Cutting a C₁₂H₁₀ hydrocarbon with one square and one pentagon into fragments: lower bounds in the extended Hubbard model

The molecule is C₁₂H₁₀, with the SMILES C=CC(C=C)=C1C=C2C=CC2=C1. Its 12 carbons, numbered in that order, have one π orbital each, and the 13 bonds are 1–2–3–4–5, 6–7–…–12, 3–6, 6–12 and 8–11. The Hamiltonian is H = −t Σ hᵢⱼ + U Σ nᵢ↑nᵢ↓ + V Σ (nᵢ − 1)(nⱼ − 1), where hᵢⱼ = Σσ (c†ᵢσ cⱼσ + h.c.) hops along a bond. Here t = 1, U = 4 and V = 1 on the bonds, so energies are in units of t.

We bound E₀, the lowest energy of this finite lattice model with 12 π electrons, using interacting pieces of at most six atoms.

Bounds are rounded outwards (lower ones down, upper ones up). Gaps and percentages come from the printed numbers.

From above, the best determinant found, which breaks spin symmetry with |n↑ − n↓| up to 0.78, gives −6.797 and a Lanczos vector of spin 0 over 853,776 determinants gives E₀ ≤ −8.220, with a hopping energy of −12.9. For a lower bound, put xᵢ = nᵢ − 1 and qᵢ = xᵢ²/2. Since Σxᵢ = 0, the on-site terms equal 4Σqᵢ, and any multiple μΣxᵢ can be subtracted. If H is cut into pieces, E₀ is at least the sum of their lowest eigenvalues, each taken over all electron numbers N and spins S (Anderson's bound).

Start with the squares and pentagons with linking pieces. A linking piece is a bond that those rings miss, with its neighbours if that makes at most six. Each term is shared equally among those of the five pieces that contain it. Here μ = 0. Like pieces share a row.

piece | how many | N, S | energy ≥
−h₁₂ − (1/3)(h₂₃ + h₃₄ + h₃₆) + 4q₁ + (4/3)(q₂ + q₃ + q₄) + q₆ + x₁x₂ + (1/3)(x₂x₃ + x₃x₄ + x₃x₆) | 2 | 5, 1/2 | −1.907
−(1/3)(h₂₃ + h₃₄ + h₃₆) − (1/2)(h₆₇ + h₆,₁₂) + (4/3)(q₂ + q₃ + q₄) + q₆ + 2(q₇ + q₁₂) + (1/3)(x₂x₃ + x₃x₄ + x₃x₆) + (1/2)(x₆x₇ + x₆x₁₂) | 1 | 6, 0 | −1.459
−(1/2)(h₆₇ + h₆,₁₂ + h₈,₁₁) − (h₇₈ + h₁₁,₁₂) + q₆ + 2(q₇ + q₈ + q₁₁ + q₁₂) + (1/2)(x₆x₇ + x₆x₁₂ + x₈x₁₁) + x₇x₈ + x₁₁x₁₂ | 1 | 5, 1/2 | −3.528
−(h₈₉ + h₉,₁₀ + h₁₀,₁₁) − (1/2)h₈,₁₁ + 2(q₈ + q₁₁) + 4(q₉ + q₁₀) + x₈x₉ + x₉x₁₀ + x₁₀x₁₁ + (1/2)x₈x₁₁ | 1 | 4, 0 | −2.618

So E₀ ≥ −2×1.907 − 1.459 − 3.528 − 2.618 = −11.419. The pieces' ground states disagree: ⟨h₂₃⟩ is 0.34 in {1, 2, 3, 4, 6} but 1.11 in {2, 3, 4, 6, 7, 12} (the symmetry-averaged trial state has 0.74), and ⟨q₇⟩ is 0.090 in {2, 3, 4, 6, 7, 12} but 0.202 in {6, 7, 8, 11, 12} (the trial state has 0.130). Moving a little of a term to the piece where it contributes the higher energy raises the sum.

The next table tunes the shares, then adds a free-electron piece that spans the whole graph (its minimum is −Σ|one-electron levels|), and then lets overlapping pieces trade terms Sᵢ·Sⱼ, xᵢxⱼ and longer hops that cancel in the sum. Each entry has its own tuned μ. A piece that lies inside a larger one is dropped.

pieces | how many | atoms in each | equal | tuned | free piece | trades | gap/hopping energy | seconds
bonds | 13 | 2 | −21.27 | −21.08 | −13.46 | −13.46 | 41% | 1.2
stars (an atom and its neighbours) | 10 | 3–4 | −12.02 | −10.14 | −10.04 | −9.93 | 13% | 1.7
connected triples | 18 | 3 | −13.70 | −11.87 | −10.94 | −10.77 | 20% | 2.2
squares and pentagons with linking pieces | 5 | 4–6 | −11.42 | −9.85 | −9.73 | −9.49 | 9.8% | 10
connected sets of four | 26 | 4 | −13.33 | −9.66 | −9.66 | −9.35 | 8.8% | 7.4
bonds with all their neighbours | 8 | 5–6 | −11.83 | −9.21 | −9.21 | −8.77 | 4.3% | 16

For the bonds with all their neighbours, the three steps remove 73%, 0% and 12% of the equal shares' gap. The connected sets of four end above the squares and pentagons with linking pieces, although the latter have up to six atoms.

Here is a whole certificate on the bonds with all their neighbours, with the shares from the column “tuned” rounded. Here μ = 0. Three pieces are left with no terms. Copies are images under the symmetries of H. A piece's slack is its mean in the symmetry-averaged trial state less its bound.

piece | copies | N, S | energy ≥ | slack
−h₁₂ − 0.9h₂₃ − 0.1h₃₄ − 0.2h₃₆ + 4q₁ + 3.8q₂ + 1.9q₃ + 0.2q₄ + x₁x₂ + 0.5(x₂x₃ + x₃x₄) + 0.2x₃x₆ | 2 | 5, 1/2 | −1.634 | 0.110
−0.3h₃₆ − 0.8h₆₇ − 0.2h₆,₁₂ − 0.5h₇₈ + 0.1(q₃ + q₁₂) + 2q₆ + 3.9q₇ + 0.5q₈ + 0.3x₃x₆ + 0.5(x₆x₇ + x₆x₁₂) + 0.8x₇x₈ | 2 | 4, 0 or 6, 0 | −1.402 | 0.295
−0.5(h₇₈ + h₁₁,₁₂) − (h₈₉ + h₈,₁₁ + h₉,₁₀ + h₁₀,₁₁) + 3.5(q₈ + q₁₁) + 4(q₉ + q₁₀) + 0.2(x₇x₈ + x₁₁x₁₂) + x₈x₉ + x₈x₁₁ + x₉x₁₀ + x₁₀x₁₁ | 1 | 6, 0 | −3.188 | 0.231

So E₀ ≥ −2×1.634 − 2×1.402 − 3.188 = −9.260. The slacks of all copies add up to 1.041, which is this certificate's gap up to rounding, and 57% of that lies in the piece on {3, 6, 7, 8, 12} and its image. The best entry in the table of all the cuts gives −8.77 ≤ E₀ ≤ −8.220.